Exactly solvable pieces for the spin-3/2 Heisenberg model on the diamond-decorated triangular lattice, J = (1, −1/2)

Spins 3/2 sit on the infinite triangular lattice with every bond replaced by a bonded pair of sites, each joined to both its ends. Its 2D cell has seven sites (A, B1 to B6), and B1(1,−1) is B1 shifted by (1,−1) cells. Each cell's 15 bonds form two symmetry classes:
class 1, J₁ = 1: A–B1, A–B1(1,−1), A–B2, A–B2(1,−1), A–B3, A–B3(−1,0), A–B4, A–B4(−1,0), A–B5, A–B5(0,1), A–B6, A–B6(0,1) (making a connected net)
class 2, J₂ = −1/2: B1–B2, B3–B4, B5–B6 (making dimers)
H = Σ J Sᵢ·Sⱼ counts each bond once, with ħ = 1. Bound the ground-state energy per site, e.

Decimal bounds are rounded outwards (lower ones down, upper ones up). Gaps and percentages come from the printed numbers.

Let cₖ be the mean of ⟨S·S⟩ over class k. The classes have 12/7 and 3/7 bonds per site, so e = (12/7)c₁ − (3/14)c₂. An operator inequality on a small piece, averaged over its symmetry copies, constrains c₁ and c₂ in any state. Minimizing e under such constraints gives a lower bound. A piece's sites are numbered as listed, and a sum of spins shares its letter with its quantum number.

Single bonds allow −15/4 ≤ c₁, c₂ ≤ 9/4, so e ≥ −387/56, with the optimum c = (−15/4, 9/4).

Stars.
(a) On the twelve-arm star {A, B1, B2, B3, B4, B5, B6, B3(−1,0), B4(−1,0), B5(0,1), B6(0,1), B1(1,−1), B2(1,−1)}, K = S₂+…+S₁₃ and T = S₁+K give S₁·K = (1/2)T(T+1) − (1/2)K(K+1) − 15/8, with minimum −57/2 at (K, T) = (18, 33/2) (next −27 at (17, 31/2), then −51/2 at (16, 29/2)). Its twelve bonds of class 1 give 12c₁ ≥ −57/2, which the last optimum's −45 violates.
By c₂ ≤ 9/4 and (a), e = (3/14)(−c₂) + (1/7)(12c₁) ≥ −27/56 − 57/14 = −255/56, now at c = (−19/8, 9/4).

Simplices gain nothing, as c = (−19/8, 9/4) still satisfies the one inequality kept for these pieces: 2c₁ + c₂ ≥ −21/4, from equal weights on the triangle {A, B1, B2}.

Complete multipartite pieces.
(b) On the square {A, A(1,0), B3, B4} (opposite corners first), K = S₁+S₂, L = S₃+S₄ and T = K+L give K·L = (1/2)T(T+1) − (1/2)L(L+1) − (1/2)K(K+1), with minimum −12 at (K, L, T) = (3, 3, 0) (next −11 at (3, 3, 1)). Its four bonds of class 1 give 4c₁ ≥ −12, which the last optimum's −19/2 satisfies.
They gain nothing, as c = (−19/8, 9/4) still satisfies the one inequality kept for these pieces.

Pieces with weighted inner bonds.
(c) On the 5-site piece {A, B3, B5, B1, B2}, K = S₄+S₅, L = S₂+S₃+K and T = S₁+L give 2S₁·L + S₄·S₅ = T(T+1) − L(L+1) + (1/2)K(K+1) − 15/2, with minimum −75/4 at (K, L, T) = (2, 5, 7/2) and (3, 6, 9/2) (next −71/4 at (1, 4, 5/2)). Its bonds 1–2, 1–3, 1–4, 1–5 (class 1) and 4–5 (class 2), counted with their weights, give 8c₁ + c₂ ≥ −75/4, which the last optimum's −67/4 satisfies.
They gain nothing, as c = (−19/8, 9/4) still satisfies all 30 inequalities kept for these pieces. The others aren't listed here.

Trial states give upper bounds.
Put B1, B2, B3, B4, B5 and B6 down and A up in every cell. Then 12 of 12 and 0 of 3 bonds are antiparallel, so c = (−9/4, 9/4) and e ≤ −243/56 < −4.3392.
On each antiparallel bond, with i up and j down, now apply exp(−2iθ SˣᵢSʸⱼ), and write s = sin θ, u = cos θ. These gates commute, and a partner of spin S shortens a site's mean spin by u^(2S). Summing 2S over a site's partners gives m = 36 (A) and 6 (B1, B2, B3, B4, B5, B6). With g = uᵐ⁻¹, a gated bond's ⟨S·S⟩ is multiplied by gᵢgⱼ + s(gᵢ + gⱼ), and any other's by u^(2S) for each partner that its ends don't share:
  c₁ = −(9/4)u⁴⁰ − (9/4)su⁵ − (9/4)su³⁵
  c₂ = 9/4
At s = 0.05, c ≈ (−2.3596, 2.25) and e ≤ −4.5271.

Each row keeps the pieces above it, except in the last column. Gaps run from the exact fractions above to the −4.5271 of the gated state, relative to its magnitude.
pieces added | inequalities kept for these pieces (the strongest for each left side) | e ≥ | gap | e ≥ from these and single bonds
single bonds | 4 | −6.9108 | 53% | −6.9108
stars | 3 | −4.5536 | 0.58% | −4.5536
simplices | 1 | −4.5536 | 0.58% | −6.9108
complete multipartite pieces | 1 | −4.5536 | 0.58% | −5.6250
pieces with weighted inner bonds | 30 | −4.5536 | 0.58% | −4.9822
The last column also rests on:
  for complete multipartite pieces, e = (3/14)(−c₂) + (3/7)(4c₁) ≥ −27/56 − 36/7 = −45/8
  for pieces with weighted inner bonds, e = (3/7)(−c₂) + (3/14)(8c₁ + c₂) ≥ −27/28 − 225/56 = −279/56
Of the inequalities kept in all rows together, 31 aren't printed above, as no bound in the table needs them.

So −4.5536 ≤ e ≤ −4.5271. The gated state leaves slack 0 in c₂ ≤ 9/4 and 0.1848 in (a). Multiplied by 3/14 and 1/7, that is 0% and 100% of the gap of 0.0265. With e ≤ −4.5271, single bonds and the lettered inequalities force −2.375 ≤ c₁ ≤ −2.359; c₂ ≥ 2.126. Separable pairs have c₁ ≥ −9/4, so there are entangled bonds in class 1.